Nine particles with gravity: the lowest level of each permutation symmetry

Nine particles of equal mass move in the three-dimensional continuum at zero total momentum, with H = Σpᵢ²/2m + Σv(rᵢⱼ) over 36 pairs and v(r) = −1/r. Units are ħ = m = 1. Functions of their positions are sorted by Young diagrams, from the symmetric [9] to the antisymmetric [1,1,1,1,1,1,1,1,1]. Bound the bottom E of the spectrum for each diagram with at most four rows. Which orderings follow?

Bounds are rounded outwards (lower ones down, upper ones up); error margins can move even an exact value by one in its last digit. Gaps come from the printed numbers.

Pairs. At zero total momentum H is the sum over pairs of ap² + v with a = 2/9 (Hall–Post), so an even pair is above that operator's lowest even level, and an odd pair above its lowest odd one (0 if there is none). These are at least −9/8 and −9/32. On average, even pairs outnumber odd ones by the diagram's content, Σ(column − row).
Stars. H is also half the sum, over each choice of a central particle, of the others moving independently around it in ap² + v with a = 1/8 (Lévy-Leblond). They must fill its levels as if each column of the diagram were one kind of fermion. Let Fₙ be the sum of the lowest n states; labels such as 1p count the levels within a partial wave. A column of length n then contributes [(9 − n)Fₙ + nFₙ₋₁]/2. The lowest states are at or above −2 (1s) and −1/2 (2s, 1p ×3).
diagram | content | even, odd pairs | pairs: E ≥
[9] | 36 | 36, 0 | −40.50
[8,1] | 27 | 31.5, 4.5 | −36.71
[7,2] | 20 | 28, 8 | −33.75
[7,1,1] | 18 | 27, 9 | −32.91
[6,3] | 15 | 25.5, 10.5 | −31.65
[6,2,1] | 12 | 24, 12 | −30.38
[6,1,1,1] | 9 | 22.5, 13.5 | −29.11
[5,4] | 12 | 24, 12 | −30.38
[5,3,1] | 8 | 22, 14 | −28.69
[5,2,2] | 6 | 21, 15 | −27.85
[5,2,1,1] | 4 | 20, 16 | −27.00
[4,4,1] | 6 | 21, 15 | −27.85
[4,3,2] | 3 | 19.5, 16.5 | −26.58
[4,3,1,1] | 1 | 18.5, 17.5 | −25.74
[4,2,2,1] | −1 | 17.5, 18.5 | −24.90
[3,3,3] | 0 | 18, 18 | −25.32
[3,3,2,1] | −3 | 16.5, 19.5 | −24.05
[3,2,2,2] | −6 | 15, 21 | −22.79
Stars beat pairs for none of these; for [3,2,2,2] they give 5 F₄ + 4 F₃ + 4 F₁ ≥ −37.50.

Upper bounds come from one determinant for each column, a product that has exactly that symmetry because the columns fill nested sets of oscillator orbitals, the lowest being exp(−r²/2s), filled in the order x, y, z, xx, xy, xz, yy, …. With Q quanta, their internal kinetic energy is (Q + 12)/2s, and their potential energy is a sum of Talmi integrals Iₖ, the means of v in the densities r²ᵏ exp(−r²/2s). As v is concave in r², any tangent α + λr² lies above it, and that solvable problem bounds E from the same side (envelope theory). The gap to the best lower bound is relative to the size of the lower bound.
diagram | Q | ⟨V⟩ | s | E ≤ | envelope: E ≤ | gap
[9] | 0 | 36I₀ | 0.175 | −34.37 | −17.99 | 15%
[8,1] | 1 | (63/2)I₀ + (9/2)I₁ | 0.223 | −29.14 | −15.33 | 21%
[7,2] | 2 | (111/4)I₀ + (15/2)I₁ + (3/4)I₂ | 0.28 | −24.98 | −13.22 | 26%
[7,1,1] | 2 | 27I₀ + 9I₁ | 0.283 | −24.75 | −13.22 | 25%
[6,3] | 3 | (99/4)I₀ + 9I₁ + (9/4)I₂ | 0.346 | −21.66 | −11.51 | 32%
[6,2,1] | 3 | (47/2)I₀ + (23/2)I₁ + I₂ | 0.352 | −21.32 | −11.51 | 30%
[6,1,1,1] | 3 | (45/2)I₀ + (27/2)I₁ | 0.356 | −21.05 | −11.51 | 28%
[5,4] | 4 | (45/2)I₀ + 9I₁ + (9/2)I₂ | 0.421 | −18.99 | −10.12 | 37%
[5,3,1] | 4 | (83/4)I₀ + (25/2)I₁ + (11/4)I₂ | 0.431 | −18.56 | −10.12 | 35%
[5,2,2] | 4 | 20I₀ + 14I₁ + 2I₂ | 0.435 | −18.38 | −10.12 | 34%
[5,2,1,1] | 4 | (77/4)I₀ + (31/2)I₁ + (5/4)I₂ | 0.439 | −18.20 | −10.12 | 33%
[4,4,1] | 5 | (75/4)I₀ + 12I₁ + (21/4)I₂ | 0.52 | −16.34 | −8.96 | 41%
[4,3,2] | 5 | (35/2)I₀ + (29/2)I₁ + 4I₂ | 0.529 | −16.07 | −8.96 | 40%
[4,3,1,1] | 5 | (67/4)I₀ + 16I₁ + (13/4)I₂ | 0.534 | −15.91 | −8.96 | 38%
[4,2,2,1] | 5 | 16I₀ + (35/2)I₁ + (5/2)I₂ | 0.54 | −15.74 | −8.96 | 37%
[3,3,3] | 6 | 15I₀ + 15I₁ + 6I₂ | 0.64 | −14.06 | −7.99 | 44%
[3,3,2,1] | 6 | (55/4)I₀ + (35/2)I₁ + (19/4)I₂ | 0.651 | −13.81 | −7.99 | 43%
[3,2,2,2] | 6 | (51/4)I₀ + (39/2)I₁ + (15/4)I₂ | 0.661 | −13.61 | −7.99 | 40%

What follows. The bounds order 32 of the 153 pairs of diagrams, through chains of these steps: [9] is below [7,2], [7,1,1], [6,3], [6,2,1], [6,1,1,1], [5,4], [5,3,1], [5,2,2], [5,2,1,1], [4,4,1], [4,3,2], [4,3,1,1] and [3,3,3]; [8,1] is below [6,1,1,1], [5,3,1], [5,2,2], [5,2,1,1], [4,4,1], [4,3,2], [4,3,1,1], [4,2,2,1], [3,3,3], [3,3,2,1] and [3,2,2,2]; [7,2] is below [4,2,2,1], [3,3,2,1] and [3,2,2,2]; [7,1,1] is below [3,3,2,1] and [3,2,2,2].